Ground-state bootstrap of a loop of three Josephson junctions

Superconducting islands 1 and 2 and the ground, 0, are joined by the junctions 1–0 (area 0.75), 1–2 and 2–0 (two pairs at a time). A junction of the default area, 1, has capacitance C and Josephson energy 3, in units of e²/2C. A further capacitance C joins 1–2. H = 4nᵀc⁻¹n + V, where c is the capacitance matrix in units of C, nⱼ = −i ∂/∂φⱼ counts Cooper pairs, with no cut-off, and
  V = −2.25 cos φ₁ − 3 cos(φ₁ − φ₂) − 3 cos 2φ₂.
Bound the ground energy E₀ on both sides.

Bounds, including derived ones, are rounded outwards (lower ones down, upper ones up). Gaps and growth factors come from the printed numbers.

Here c = [2.75, −2; −2, 3], so the charging energy is (48n₁² + 64n₁n₂ + 44n₂²)/17. The ground state is invariant under (φ₁, φ₂) → (−φ₁, −φ₂). For an angle θ, write i[H, θ] = 2κm with [θ, m] = i, and V′ = i[m, V]. The stationarity of m sin tθ is the recursion 2κt⟨m cos tθ m⟩ = ⟨V′ sin tθ⟩ − ½κt³⟨cos tθ⟩. For instance, at t = 1:
  θ = φ₁: κ = 48/17, m = (3n₁ + 2n₂)/3, V′ = 2.25 sin φ₁ + sin(φ₁ − φ₂) + 4 sin 2φ₂
    ⟨m cos θ m⟩ = (153 − 192⟨cos φ₁⟩ + 68⟨cos φ₂⟩ − 153⟨cos 2φ₁⟩ − 68⟨cos(2φ₁ − φ₂)⟩ − 272⟨cos(φ₁ + 2φ₂)⟩ + 272⟨cos(φ₁ − 2φ₂)⟩)/768
  θ = φ₁ − φ₂: κ = 28/17, m = (4n₁ − 3n₂)/7, V′ = (9 sin φ₁ + 21 sin(φ₁ − φ₂) − 18 sin 2φ₂)/7
    ⟨m cos θ m⟩ = (357 + 153⟨cos φ₂⟩ + 306⟨cos(φ₁ + φ₂)⟩ − 196⟨cos(φ₁ − φ₂)⟩ − 153⟨cos(2φ₁ − φ₂)⟩ − 357⟨cos(2φ₁ − 2φ₂)⟩ − 306⟨cos(φ₁ − 3φ₂)⟩)/784
  θ = 2φ₂: κ = 176/17, m = (8n₁ + 11n₂)/22, V′ = (18 sin φ₁ − 9 sin(φ₁ − φ₂) + 66 sin 2φ₂)/22
    ⟨m cos θ m⟩ = (1122 + 153⟨cos(φ₁ + φ₂)⟩ − 3872⟨cos 2φ₂⟩ − 306⟨cos(φ₁ + 2φ₂)⟩ + 306⟨cos(φ₁ − 2φ₂)⟩ − 153⟨cos(φ₁ − 3φ₂)⟩ − 1122⟨cos 4φ₂⟩)/15488

For a real periodic F, H is the local energy ε = (H exp F)/exp F plus a positive form in the operators ∂ⱼ − ∂ⱼF. Take
  F = 0.39 cos φ₁ + 0.81 cos(φ₁ − φ₂) + 0.23 cos 2φ₂
  ∂₁F = −0.39 sin φ₁ − 0.81 sin(φ₁ − φ₂)
  ∂₂F = 0.81 sin(φ₁ − φ₂) − 0.46 sin 2φ₂
  ε = (−87455 − 97650 cos φ₁ − 25272 cos φ₂ + 18252 cos 2φ₁ − 22356 cos(φ₁ + φ₂) − 141600 cos(φ₁ − φ₂) − 52600 cos 2φ₂ + 25272 cos(2φ₁ − φ₂) + 28704 cos(φ₁ + 2φ₂) − 28704 cos(φ₁ − 2φ₂) + 45927 cos(2φ₁ − 2φ₂) + 22356 cos(φ₁ − 3φ₂) + 23276 cos 4φ₂)/85000
A sum of squares proves ε ≥ −3.88, so E₀ ≥ −3.88.

At level L, an operator O combines products of up to L of V's exponentials, and of up to L − 1 with one nⱼ. Every state has ⟨O†O⟩ ≥ 0, and the ground state is stationary and has ⟨O†[H, O]⟩ ≥ 0 too. The least and greatest ⟨H⟩ that they allow bound E₀, by exactly checked semidefinite duals. The gap is from the lower bound to the best trial energy, relative to the energy gained from V, −E₀ ≈ 3.04.

L | operators | lower, from ⟨O†O⟩ alone | lower | upper | gap | seconds
1 | 9 | −3.97 | −3.60 | none | 0.18 | 0.07
2 | 39 | −3.061 | −3.0499 | −0.08 | 0.0024 | 0.6
3 | 103 | −3.0449 | −3.042618 | −1.43 | 1.5×10⁻⁵ | 13

Trial states give E₀ ≤ −2.15 (a product state) and E₀ ≤ −3.042571 (all |nⱼ| ≤ 15). With constraints left out at level 2:

restriction | lower | distance from the best trial energy grows by
no exponential multiplies an nⱼ | −3.101 | ×8.0
no product of two exponentials | −3.15 | ×15
no new operator uses φ₁ | −3.15 | ×15
no new operator uses φ₁ − φ₂ | −3.136 | ×13
no new operator uses 2φ₂ | −3.115 | ×9.9

The constraints bound other means too. The last two columns are uncertified.

mean of | certified at level 2, with ⟨H⟩ ≤ the trial energy | an optimum of ⟨O†O⟩ ≥ 0 at level 1 | product state
cos φ₁ | [0.661, 0.701] | 0.71 | 0.71
cos(φ₁ − φ₂) | [0.766, 0.782] | 0.78 | 0.54
cos 2φ₂ | [0.367, 0.385] | 0.48 | 0.41
n₁² | [0.547, 0.577] | 0.44 | 0.36
n₁n₂ | [−0.402, −0.376] | −0.30 | 0 within 10⁻⁴
n₂² | [0.683, 0.728] | 0.50 | 0.49

O = −0.1 sin φ₁ − sin(φ₁ − φ₂) has zero mean, ⟨O[H, O]⟩ ≤ 1.26 and ⟨O²⟩ ≥ 0.348, so E₁ − E₀ ≤ 3.621 (diagonalization gives 3.027). Second-order perturbation theory gives −4.06, which is provably too low. The harmonic approximation min V + ½Σω, with min V ≈ −8.25 and ω ≈ 3.88, 8.34, gives −2.14, which is provably too high.